Alignment of ⁷⁵As₂ in 50 GW/cm²

Treat ⁷⁵As₂ as a rigid linear rotor with B = 2.965 GHz. A nonresonant laser of 50 GW/cm², polarized linearly, acts on its polarizability anisotropy of 6.2 Å³ (B3LYP/def2-TZVPPD). The coupling is 0.3163 GHz per Å³·GW/cm². In units of B, rounded, with constants dropped and nuclear spin ignored,

H = J² − 33.1 cos²θ,

where θ is the angle between axis and field. The angular momentum J has projection M = 0 on the field. Bound the lowest energy E in this sector, and its ⟨cos²θ⟩. All claims are about this model, not about experiment.

Bounds, including derived ones and the tabulated min U and max U, are rounded outwards (lower ones down, upper ones up). Slacks come from the printed numbers.

Put c = cos θ and write the state's θ dependence as f(c). Then H takes f to −(1 − c²)f″ + 2cf′ + (−33.1c²)f. Dropping the derivatives gives E ≥ −33.10, from c = −1. The field-free state f = 1 has ⟨c⟩ = 0 and ⟨c²⟩ = 1/3, so E ≤ −11.03.

For f = exp(∫W dc) the local energy is

U = −33.1c² + 2cW − (1 − c²)(W′ + W²),

and Barta's inequalities put E between its least and greatest values on [−1, 1]. The least is concave in W, so finding a good polynomial W is a convex problem.

W = 5.2c gives U = −5.2 − 44.54c² + 27.04c⁴, with minima −23.541 at c = ±0.91.

W = 7.73c − 2.62c³ gives U = −7.73 − 61.8029c² + 87.1581c⁴ − 47.3696c⁶ + 6.8644c⁸, with minima −22.884 at c = ±0.84 and −22.880 at c = ±1.

W = 10.0486c − 7.584c³ + 2.747c⁵ gives U ≈ −10.0486 − 81.17656c² + 201.73653c⁴ − 245.91223c⁶ + 154.39056c⁸ − 49.21251c¹⁰ + 7.54601c¹², with minima −22.7246 at c = ±0.74 and −22.7255 at c = ±0.96.

In the table, Ritz's upper bound uses a polynomial f of one degree more than W. Degree 25 gives E ≤ −22.65169354, which is 11.6 below the field-free state's energy. Slack is the distance from min U up to that bound, relative to 11.6. The moments are those of the dual optimum, an uncertified distribution on the lowest points of U.

degree of W | min U | slack | max U | Ritz | ⟨c²⟩ | time
1 | −23.55 | 7.7% | −5 | −21.0 | 0.827 | 30 ms
3 | −22.89 | 2.1% | −7 | −22.560 | 0.822 | 60 ms
5 | −22.726 | 0.64% | −10 | −22.6499 | 0.823 | 90 ms
7 | −22.685 | 0.29% | −11 | −22.651679 | 0.824 | 100 ms
9 | −22.668 | 0.14% | −13.7 | −22.65169349 | 0.824 | 200 ms
11 | −22.6608 | 0.079% | −15.2 | −22.65169354 | 0.824 | 200 ms

The state of degree 25 has ⟨c²⟩ = 0.825. Altogether −22.6608 ≤ E ≤ −22.65169354, or about −67.16 GHz for ⁷⁵As₂. Barta's lower bound is closer than Ritz's upper one at degree 1.

E is concave in the coupling x = 33.1 of cos²θ, with slope −⟨cos²θ⟩. Lower bounds on either side (each from its own W), with the Ritz bound at x (rounded up), therefore enclose the slope. W of degree 1 gives E ≥ −1.4 at x = 3.1 and E ≥ −49.2 at 63.1, so (−1.4 + 22.6)/30 ≤ ⟨cos²θ⟩ ≤ (−22.6 + 49.2)/30, or 0.70 ≤ ⟨cos²θ⟩ ≤ 0.89. W of degree 3 gives E ≥ −14.84 at x = 23.1 and E ≥ −31.23 at 43.1, so (−14.84 + 22.65)/10 ≤ ⟨cos²θ⟩ ≤ (−22.65 + 31.23)/10, or 0.781 ≤ ⟨cos²θ⟩ ≤ 0.858. W of degree 11 gives E ≥ −20.202 at x = 30.1 and E ≥ −25.146 at 36.1, so (−20.202 + 22.651)/3 ≤ ⟨cos²θ⟩ ≤ (−22.651 + 25.146)/3, or 0.816 ≤ ⟨cos²θ⟩ ≤ 0.832.

Gaps and ratios use the printed bounds unless stated. Intermediate decimals and uncertified values are each rounded from full precision. The final lower bound is the table's at degree 11.